Two-sided bounds on the ionization energies of tetrahydrothiophene

Tetrahydrothiophene, C₄H₈S, has the SMILES C1CCSC1, whose order numbers its heavy atoms. The conformer taken has these (x, y, z) in Å and their images under (x, y) → (−x, −y): C1 (−0.27, −0.72, 0.71), C3 (−0.15, 1.33, −0.63), S4 (0, 0, −1.84), H on C1 (0.12, −1.31, 1.56), H on C1 (−1.36, −0.70, 0.79), H on C3 (0.49, 2.17, −0.92), H on C3 (−1.19, 1.68, −0.59). Ĥ is the Coulomb Hamiltonian of 8 electrons (40 more are frozen) in 8 orbitals: 10b² 12a² 13a² 11b² of Hartree–Fock (RHF) in cc-pVDZ, and the span of their 4 most occupied MP2 natural virtuals. Its rounded integrals define a finite-basis problem, not the continuum one. Energies are in eV, with totals counted from E(RHF) = −553.671 Eh. The Fock levels are 10b −13.09 (30% on S4), 12a −13.03 (45% on H), 13a −11.35 (63% on S4), 11b −8.87 (87% on S4), 12b 8.88 (56% on S4), 14a 14.07, 13b 19.68 and 15a 20.12. Percentages are uncertified weights of orbitals on atoms (all H together) and, below, of vectors in excitations i → a of the RHF determinant (only the largest are listed).

ψ is the lowest of 900 ¹A states (in C₂). Bound the vertical ionization energies I₁ ≤ I₂ ≤ …, counted within each symmetry, to ²B and ²A states of C₄H₈S⁺ in the same orbitals, with trial spaces of up to n + 1 holes and n particles (1h, 2h1p, …) and sharp floors under higher levels. Bounds are rounded outwards. Widths are taken from the printed bounds; other table entries, intermediate steps and diagnostics use unrounded values.

As exceptions, the intervals for I + ε and comparisons between bounds come from the printed numbers. In the tables, the Ritz value θ₁ is an upper bound, and so is rounded up.

A converged Temple bound fixes ψ's energy at −1.1647. Counted from there, Ritz values θ_j are upper bounds on I_j. Let W be the Gram matrix of their residuals, with W₁₁ = σ₁². Let β_m be level m + 1, rounded down after an untimed diagonalization and proved by a Cholesky factorization, so that I_(m+1) ≥ β_m. If θ_m < β_m, the eigenvalues of the m×m matrix θ_j δ_jk − W_jk/√((β_m − θ_j)(β_m − θ_k)) are lower bounds on I₁ to I_m (Lehmann; Temple for m = 1).

²B has 1176 states, beginning with 96% 11b hole, 97% 10b hole, 97% 11b² → 12b and 95% 10b 11b → 12b, and β₁ = 13.21, β₂ = 18.42 and β₃ = 21.10. The bare 11b hole has θ = 8.872 + 1.165, and 20% of its variance is from 2h1p terms; its largest part is 14% 13a 11b² → 14a 13b. At 2h1p, θ₁ = 9.701, θ₂ = 14.167, W₁₁ = 26.83, W₂₂ = 37.47 and |W₁₂| = 0.1623. Temple gives I₁ ≥ 9.701 − 26.83/(13.21 − 9.701) ≈ 2.05. For m = 2 the diagonal is 9.701 − 26.83/8.719 = 6.62 and 14.167 − 37.47/4.253 = 5.36, and the coupling 0.1623/√(8.719×4.253) = 0.0267, so I₁ ≥ 5.35 and I₂ ≥ 6.62.
space | size | ms | θ₁ | σ₁ | I₁ ≥ (m = 1) | I₁ ≥ (m = 2) | I₁ ≥ (m = 3) | I₂ without β₁
1h | 2 | 2 | 10.04 | 5.73 | −0.33 | 4.74 | – | [6.11, 14.26]
2h1p | 34 | 2 | 9.71 | 5.18 | 2.05 | 5.35 | 7.34 | [8.71, 14.17]
3h2p | 206 | 4 | 8.985 | 0.877 | 8.802 | 8.902 | 8.921 | [13.10, 13.23]
4h3p | 588 | 23 | 8.977 | 0.611 | 8.888 | 8.937 | 8.946 | [13.133, 13.226]
5h4p | 970 | 90 | 8.9720 | 0.0250 | 8.9718 | 8.9719 | 8.9719 | [13.2150, 13.2154]
At 2h1p, m = 3 is 3.2 times as tight as Temple.

²A has 1176 states, beginning with 96% 13a hole, 97% 12a hole, 97% 13a 11b → 12b and 93% 12a 11b → 12b, and β₁ = 12.97, β₂ = 19.36 and β₃ = 21.04. The bare 13a hole has θ = 11.349 + 1.165, and 19% of its variance is from 2h1p terms; its largest part is 12% 13a² 11b → 14a 13b. At 3h2p, Temple gives I₁ ≥ 11.360 − 1.031²/(12.97 − 11.360) ≈ 10.
space | size | ms | θ₁ | σ₁ | I₁ ≥ (m = 1) | I₁ ≥ (m = 2) | I₁ ≥ (m = 3) | I₂ without β₁
1h | 2 | 2 | 12.52 | 6.26 | −73.34 | 4.32 | – | [6.79, 14.20]
2h1p | 34 | 2 | 12.14 | 5.60 | −25.57 | 5.60 | 7.63 | [8.57, 14.06]
3h2p | 206 | 4 | 11.37 | 1.03 | 10.70 | 11.22 | 11.25 | [12.71, 13.01]
4h3p | 588 | 20 | 11.350 | 0.692 | 11.053 | 11.289 | 11.299 | [12.85, 12.99]
5h4p | 970 | 97 | 11.3430 | 0.0246 | 11.3425 | 11.3428 | 11.3428 | [12.9706, 12.9743]
At 1h, m = 2 is 10 times as tight as Temple.

The best bounds, including those from β, compare with Koopmans' theorem (ε is the Fock level, as rounded) as follows, for the distinct tabulated levels enclosed to within 2 eV:
state | largest part | I | width/I | Koopmans' −ε | I + ε
1 ²B | 96% 11b hole | [8.9719, 8.9720] | 0.0011% | 8.87 | [0.1019, 0.1020]
1 ²A | 96% 13a hole | [11.3428, 11.3430] | 0.0018% | 11.35 | [−0.0072, −0.0070]
2 ²A | 97% 12a hole | [12.9706, 12.9743] | 0.029% | 13.03 | [−0.0594, −0.0557]
2 ²B | 97% 10b hole | [13.2150, 13.2154] | 0.0030% | 13.09 | [0.1250, 0.1254]